Two coupled potential curves

(a) A particle on the line with two internal states has H = −d²/dx² + [[V₁, C], [C, V₂]] (ħ²/2m = 1), with V₁ = x², V₂ = 9x² + 1 and C = 2x. Enclose its lowest energy E₀.
(b) As in (a), with V₂ = 9x² + 4.

Bounds are rounded outwards (lower ones down, upper ones up). Gaps and percentages come from the rounded numbers as printed.

(a) Each channel obeys −d²/dx² ≥ W′ − W² with a W of its own. So with Uᵢ = Vᵢ + Wᵢ′ − Wᵢ², H ≥ E if U₁ > E and (U₁ − E)(U₂ − E) ≥ C² everywhere.

Take W₁ = W₂ = 3x/4, and E = 1/2. Then
  U₁ − E = 7x²/16 + 1/4
  U₂ − E = 135x²/16 + 5/4
  (U₁ − E)(U₂ − E) − C² = 945x⁴/256 − 43x²/32 + 5/16 = (945/256)(x² − 172/945)² + 719/3780
so E₀ ≥ 1/2 = 0.5.

Upper bound. Put exp(−a(x − bᵢ)²/2) in channel i, with overlap exp(−a(b₁ − b₂)²/4). For a = 1, b₁ = 0 and b₂ = 1, the channels' energies are 1/2 + 1/2 = 1 and 1/2 + 9/2 + 10 = 15, and their coupling is e^(−1/4). So E₀ ≤ 8 − √(7² + e^(−1/2)) < 0.957.

So 0.500 ≤ E₀ ≤ 0.957, a gap of 49% of the height above the lower adiabatic curve's minimum (0.925). Numerically (uncertified) E₀ ≈ 0.8241. On the same scale the lower bound misses it by 35%, and the upper by 14%.

(b) Take W₁ = W₂ = 4x/5, and E = 7/10. Then
  U₁ − E = 9x²/25 + 1/10
  U₂ − E = 209x²/25 + 41/10
  (U₁ − E)(U₂ − E) − C² = 1881x⁴/625 − 211x²/125 + 41/100 = (1881/625)(x² − 1055/3762)² + 326/1881
so E₀ ≥ 7/10 = 0.7.

For a = 1, b₁ = 0 and b₂ = 1, the channels' energies are 1/2 + 1/2 = 1 and 1/2 + 9/2 + 13 = 18, and their coupling is e^(−1/4). So E₀ ≤ 19/2 − √((17/2)² + e^(−1/2)) < 0.965.

So 0.700 ≤ E₀ ≤ 0.965, a gap of 31% of the height above the lower adiabatic curve's minimum (0.864). Numerically (uncertified) E₀ ≈ 0.8636. On the same scale the lower bound misses it by 19%, and the upper by 12%.